The mixture A₄B₃C₂ in a three-dimensional trap, with Gaussian forces

Four bosons A of mass 6, three bosons B of mass 3 and two bosons C of mass 1 move in ℝ³, each with p²/2m + ½mx² (ħ = ω = 1). A pair at distance r has V = −0.2 exp(−r²/4) for AA, V = 0.2 exp(−r²/4) for AB, V = −0.8 exp(−r²/4) for AC, V = 0.2 exp(−r²/4) for BB, V = −0.8 exp(−r²/4) for BC and V = −0.4 exp(−r²/4) for CC. E is the ground-state energy.

Bounds, including those on the pairs' levels, are rounded outwards (lower ones down, upper ones up). The gap and percentages come from the printed numbers.

The total mass is 24 + 9 + 2 = 35. Post's identity makes H − 3/2 a sum of pair terms ½wp² + ½kr² + V, with k = mm′/35 and w = (m + m′)²/(35mm′). Bazley's projection certifies their levels.
pair | number | k | w | √(wk) | first order | level ≥
AA | 6 | 36/35 | 4/35 | 0.34286 | 0.5143 − 0.1774 | 0.3365
AB | 12 | 18/35 | 9/70 | 0.2571 | 0.3857 + 0.1676 | 0.5522
AC | 8 | 6/35 | 7/30 | 0.2000 | 0.3000 − 0.5450 | −0.2890
BB | 3 | 9/35 | 4/35 | 0.1714 | 0.2571 + 0.1587 | 0.4133
BC | 6 | 3/35 | 16/105 | 0.11429 | 0.1714 − 0.5196 | −0.4211
CC | 1 | 1/35 | 4/35 | 0.05714 | 0.0857 − 0.2177 | −0.1810
So E ≥ 1.5 + 6 × 0.3365 + 12 × 0.5522 − 8 × 0.2890 + 3 × 0.4133 − 6 × 0.4211 − 0.1810 = 6.3657.

The internal kinetic energy of A₄, B₃ and C₂ can be reshared, since any normalized mix of pᵢ − P/N, pⱼ − P′/N′ and two species' relative momentum is conjugate to r, with P and P′ their total momenta. A share s from N bosons of total mass M gives like pairs w = 4s/M, and n unlike pairs √w = Σ√(s(N − 1)²/Mn) + √((M + M′)²/35MM′n). A gives 0.67 (was 24/35) to AA, 0.2 (was 9/35) to AB and 0.13 (was 2/35) to AC; B gives 0.59 (was 24/35) to AB, 0.19 (was 9/35) to BB and 0.22 (was 2/35) to BC; C gives 0.57 (was 24/35) to AC, 0.34 (was 9/35) to BC and 0.09 (was 2/35) to CC (1.0 s to optimize).
pair | w, rounded down | √(wk) | first order | level ≥
AA | 0.67 × 1/6 ≥ 0.11166 | 0.338896 | 0.5083 − 0.1776 | 0.3303
AB | [√(0.2 × 1/32) + √(0.59 × 1/27) + √(121/10080)]² ≥ 0.11319 | 0.24127 | 0.3619 + 0.1693 | 0.5302
AC | [√(0.13 × 3/64) + √(0.57 × 1/16) + √(169/3360)]² ≥ 0.24115 | 0.2033 | 0.3050 − 0.5419 | −0.2811
BB | 0.19 × 4/9 ≥ 0.084444 | 0.14736 | 0.2210 + 0.1636 | 0.3822
BC | [√(0.22 × 2/27) + √(0.34 × 1/12) + √(121/3780)]² ≥ 0.22552 | 0.1390334 | 0.2086 − 0.4801 | −0.3465
CC | 0.09 × 2 ≥ 0.18000 | 0.07171 | 0.1076 − 0.1927 | −0.1325
Now E ≥ 1.5 + 6 × 0.3303 + 12 × 0.5302 − 8 × 0.2811 + 3 × 0.3822 − 6 × 0.3465 − 0.1325 = 6.5305.

From above take exp(−½Σar²), with a = 1.1 for AA, 0.49 for AB, 0.27 for AC, 0.23 for BB, 0.18 for BC and 0.064 for CC. A pair has ⟨r²⟩ = (3/2)R and ⟨exp(−r²/4)⟩ = (1 + R/4)^(−3/2), where R is its resistance in a network of conductances a. Modes within A have stiffness 4 × 1.1 + 3 × 0.49 + 2 × 0.27 = 6.41, within B have stiffness 4 × 0.49 + 3 × 0.23 + 2 × 0.18 = 3.01 and within C have stiffness 4 × 0.27 + 3 × 0.18 + 2 × 0.064 = 1.748. Energies are rounded up.
pair | R | (3/4)a(1/m + 1/m′) | (3/4)kR | ⟨V⟩ | all such pairs
AA | 2/6.41 ≈ 0.312012 | 0.27500 | 0.24070 | −0.17868 | 2.02212
AB | (3/4)/6.41 + (2/3)/3.01 + 1/6.600 ≈ 0.490004 | 0.18375 | 0.18901 | 0.16818 | 6.49128
AC | (3/4)/6.41 + (1/2)/1.748 + 1/3.0724 ≈ 0.7285 | 0.23625 | 0.09367 | −0.62243 | −2.34008
BB | 2/3.01 ≈ 0.66445 | 0.11500 | 0.12815 | 0.15883 | 1.20594
BC | (2/3)/3.01 + (1/2)/1.748 + 1/2.660 ≈ 0.8835 | 0.18000 | 0.05680 | −0.59303 | −2.13738
CC | 2/1.748 ≈ 1.1442 | 0.09600 | 0.02452 | −0.27426 | −0.15374
With the centre of mass, E ≤ 6.5882.

So 6.5305 ≤ E ≤ 6.5882. The gap 0.0577 is 0.47% of the trial state's Σ|⟨V⟩| = 12.4, and resharing closed 74% of Post's. Gaussians of the unrounded widths overshoot the reshared levels by totals of 0.0007 for AA, 0.0029 for AB, 0.0048 for AC, 0.0003 for BB, 0.0103 for BC and 0.0007 for CC, leaving 0.0380 for the trial state's extra kinetic energy and rounding. Attraction wins, as E is below the free 13.5. Without the trap this state has internal energy −0.123 or less, so some of the atoms bind by themselves.

Changing only AB gives:
V for AB | A's share to AB | Post | reshared | upper
−0.2 exp(−r²/4) | 0.25 | 2.344 | 2.484 | 2.529
0.1 exp(−r²/4) | 0.21 | 5.369 | 5.524 | 5.579
0.4 exp(−r²/4) | 0.17 | 8.334 | 8.527 | 8.595